He₂³⁺ along a magnetic field of 4.7e7 T

Nuclei of charges 2 and 2 are fixed on the z axis at −0.15 and 0.15, at distances r₁ and r₂ from the electron. In atomic units the nonrelativistic electron has H = ½(p + A)² − 100 − 2/r₁ − 2/r₂, with A = 100(−y, x, 0), so B = 200, and the lowest Landau level is at 0. In the 3D continuum, enclose E, the lowest level with L_z = −1.

Bounds, including those on constants and percentages, are rounded outwards (lower ones down, upper ones up), as are the least and greatest depths. Gaps and percentages come from the printed numbers.

A share 0.14 of p²/2 holds the united charge's level n = 2 at −2/0.14, and lowers the Landau level by 200(1 − √0.86) ≈ 14.53, so E ≥ −28.9.

The Landau level n costs 200n. Let Vₙ(z) be the attraction's element between levels 0 and n. A unit charge at the origin has V₀ = 10·[(1 − 2ζ²)g + 2ζ]/2, with ζ = 10·|z| and g = √π exp(ζ²) erfc ζ. That peaks at ½√(100π) ≤ 8.87, where (Vₙ/V₀)² = 1/8, 3/64 and 25/1024 for n = 1, 2, 3, and falls as 1/|z| − 0.01/|z|³. On n ≥ 1, a computed matrix norm gives 1/r ≤ 0.73n√B, so the attraction uses at most 4·0.73/√200 ≤ 0.21 of those levels' cost. Completing the square on them puts E between the lowest levels of the 1D wells V₀ (of all the nuclei) and
  W = V₀ + Y/0.79,  Y = Σ Vₙχₙ over all n ≥ 1.
Freezing z gives χₙ = Vₙ/(200n), and Schur's test allows the smoothed χₙ = (200n + ½p_z²)⁻¹Vₙ. The table's Y is summed from unrounded Vₙ.
z | axial attraction | V₀ | V₁ | V₂ | frozen Y | smoothed Y
0 | 26.7 | 20.1 | 2.81 | 0.80 | 0.041 | 0.051
0.15 | ∞ | 23.8 | 6.62 | 3.9 | 0.29 | 0.22
0.175 | 86.2 | 22.6 | 5.82 | 3.2 | 0.21 | 0.17
0.2 | 45.7 | 20.8 | 4.58 | 2.2 | 0.12 | 0.11
0.25 | 25.0 | 17.1 | 2.63 | 0.94 | 0.037 | 0.042
0.35 | 14.0 | 12.2 | 0.939 | 0.19 | 0.0045 | 0.0058
0.65 | 6.50 | 6.32 | 0.122 | 0.0065 | 7.4e-5 | 8.3e-5
2.15 | 1.87 | 1.87 | 0.00290 | 1.2e-5 | 4.2e-8 | 4.2e-8

The nodes of u″ = −q²u, q² = 2(depth + ε), count the levels below ε. Take ε = −17.7 with the frozen W's greatest depth in each step, and ε = −15.5 with V₀'s least. Start from u′(0) = 0, by symmetry, and carry q and u′/u unrounded.
z | greatest | q | final u′/u | least | q | final u′/u
0 to 0.06 | 21.1 | 2.61 | −0.411 | 20 | 3.00 | −0.546
0.06 to 0.09 | 22.3 | 3.03 | −0.697 | 21 | 3.32 | −0.892
0.09 to 0.13 | 24 | 3.55 | −1.24 | 22 | 3.61 | −1.47
0.13 to 0.17 | 24.2 | 3.61 | −1.86 | 22.9 | 3.85 | −2.19
0.17 to 0.2 | 23.3 | 3.35 | −2.32 | 20.7 | 3.22 | −2.68
0.2 to 0.23 | 21 | 2.57 | −2.71 | 18.5 | 2.45 | −3.12
0.23 to 0.26 | 18.6 | 1.34 | −3.01 | 16.4 | 1.34 | −3.50
0.26 to 0.31 | 16.6 | 1.48i | −3.41 | 13.8 | 1.84i | −4.03
0.31 to 0.37 | 13.9 | 2.76i | −3.71 | 11.4 | 2.86i | −4.66
0.37 to 0.48 | 11.5 | 3.52i | −3.95 | 8.67 | 3.70i | −6.30
Beyond 0.48 the depths 8.7 and 0 add a node if u′/u < −4.24 and −5.57. With 0 and 1 nodes in z > 0, −17.7 ≤ E ≤ −15.5.

With fine steps, and χ₁ to χ_N smoothed and used in the trial f(z)(|0⟩ + Σχₙ|n⟩):
N | lower | upper | gap/binding | seconds
0 | −16.75 | −16.62 | 0.78% | 0.4
1 | −16.741 | −16.692 | 0.29% | 0.4
3 | −16.739 | −16.703 | 0.22% | 0.4
10 | −16.739 | −16.705 | 0.20% | 0.4
40 | −16.739 | −16.705 | 0.20% | 0.4
Relative gaps use the electron's binding energy at the best upper bound, 16.705, or about 455 eV. The adiabatic approximation, which keeps V₀ alone, has its level between −16.625 and −16.624. So the fine steps account for a gap of at most 0.0060%, and that approximation misses between 0.47% and 0.69% of the binding. The binding energy is overstated 1.73 times by the shared kinetic energy.

The adiabatic state has ⟨V₀⟩ ≈ 19.2 and √⟨z²⟩ ≈ 0.222 (uncertified), and rms distance from the axis √(4/200) ≈ 0.141.

At spacing R the nuclei repel with 4/R:
R | E from | to | total from | to
0.075 | −19.38 | −19.30 | 33.95 | 34.04
0.15 | −18.66 | −18.59 | 8.00 | 8.08
0.225 | −17.72 | −17.67 | 0.05 | 0.11
0.3 | −16.74 | −16.70 | −3.41 | −3.36
0.45 | −14.93 | −14.90 | −6.05 | −6.01
0.6 | −13.46 | −13.44 | −6.80 | −6.77
1.2 | −10.37 | −10.35 | −7.04 | −7.01
These points don't bracket a minimum. A lone He⁺ with L_z = −1 has its lowest level between −8.24 and −8.22, below every total here.